A three-state model of the dipole moment μ_z of ArF⁺, bounded by hand

ArF⁺ has a bond of 1.62 Å, with z pointing from Ar to F. Take the Coulomb Hamiltonian Ĥ of 6 electrons (20 more are frozen) in 9 orbitals: 7σ² 3π⁴ of Hartree–Fock (RHF) in cc-pVTZ, and the span of their 6 most occupied MP2 natural virtuals. A is the dipole moment μ_z, Σqz over all charges q, about the centre of nuclear charge (in D).

Keep only the RHF determinant Φ and the normalized parts 7σ² → 8σ² of ĤΦ and 7σ → 8σ of AΦ. In that order, rounding defines a finite model. With rows separated by semicolons, the energy above Φ's, in 0.01 Eh, is
H = [0, 20, 0; 20, 98, −1; 0, −1, 67],
and A = −1.485 + 0.1B, with
B = [0, 0, 52; 0, 10, 52; 52, 52, 5].
Enclose ⟨B⟩ in the lowest eigenvector ψ of H, whose eigenvalue is E₀. Bounds are rounded outwards.

The bounds on s² and 2sΔ, and the second proof's energy U, are rounded up before they are used. Widths and the percentage come from the printed numbers.

Without its first row and column, H has Gershgorin discs that start at 98 − 1 = 97 and 67 − 1 = 66. By interlacing, its second eigenvalue is at least β = 66. The discs of B give −99 ≤ B ≤ 109. A trial vector with mean energy U and variance σ² is within an angle of ψ whose sine s obeys s² ≤ σ²/(σ² + (β − U)²). If B has mean b and variance Δ² in it, splitting ψ along and across it gives b − 2sΔ − s²(b + 99) ≤ ⟨B⟩ ≤ b + 2sΔ + s²(109 − b).

Φ itself has U = b = 0, σ² = 20² = 400 and Δ² = 52² = 2704. So s² ≤ 400/(400 + 66²) ≈ 0.0842, 2sΔ ≤ 30.2, and ⟨B⟩ lies in [−39, 40].

First-order perturbation theory gives (1, −20/98, 0/67), and 20 times that rounds to v = (20, −4, 0). Then v·v = 416, Hv = (−80, 8, 4) and Bv = (0, −40, 832), so U = −1632/416 ≈ −3.923077, σ² = 6480/416 − U² ≈ 0.18639, b = 160/416 ≈ 0.385 and Δ² = 693824/416 − b² ≈ 1668. So s² ≤ 0.18639/(0.18639 + 69.923²) ≈ 3.82×10⁻⁵, 2sΔ ≤ 0.505, and ⟨B⟩ lies in [−0.2, 0.9].

Correcting each entry but the first by its residual over H_ii − U gives (20, −4 + 7.7/101.9, −4/70.9), and 25 times that rounds to v = (500, −98, −1). Then v·v = 259605, Hv = (−1960, 397, 31) and Bv = (−52, −1032, 20899), so U = −1018937/259605 ≈ −3.92495137, σ² = 4000170/259605 − U² ≈ 0.0034353, b = 54237/259605 ≈ 0.209 and Δ² = 437835929/259605 − b² ≈ 1687. So s² ≤ 0.0034353/(0.0034353 + 69.925²) ≈ 7.03×10⁻⁷, 2sΔ ≤ 0.0689, and ⟨B⟩ lies in [0.13, 0.28].

A second proof needs no gap. If H + λB − L is positive, its mean in ψ gives λ⟨B⟩ ≥ L − E₀ ≥ L − U, with U = −3.92495 from the last v. Each L is just under the lowest eigenvalue of H + λB, found numerically, at the best of 12 round λ of each sign. For λ = 0.002 and L = −3.9248 that matrix is [3.9248, 20, 0.104; 20, 101.9448, −0.896; 0.104, −0.896, 70.9348]. Eliminating from the last row up, exactly but shown rounded, leaves [3.924648, 20.001314; 20.001314, 101.933482], and finally 3.924648 − 20.001314²/101.933482 ≈ 4×10⁻⁶. All pivots are positive, so ⟨B⟩ ≥ (−3.9248 + 3.92495)/0.002 = 0.075.

For λ = −0.002 and L = −3.9254 that matrix is [3.9254, 20, −0.104; 20, 101.9054, −1.104; −0.104, −1.104, 70.9154]. Eliminating from the last row up, exactly but shown rounded, leaves [3.925247, 19.998381; 19.998381, 101.888213], and finally 3.925247 − 19.998381²/101.888213 ≈ 1×10⁻⁵. All pivots are positive, so ⟨B⟩ ≤ (−3.9254 + 3.92495)/(−0.002) = 0.225.

The two intervals are about equally wide. Together they put ⟨B⟩ in [0.13, 0.225], and this model's ⟨A⟩ in [−1.472, −1.4625] D. Diagonalization (uncertified) gives E₀ = −3.92500, a second eigenvalue of 67.0 against β = 66, and ⟨B⟩ = 0.148, of whose size the width is 64%. With all ¹A₁ states of these orbitals, ⟨A⟩ would be −1.42; the bounds cover neither the truncation nor the rounding.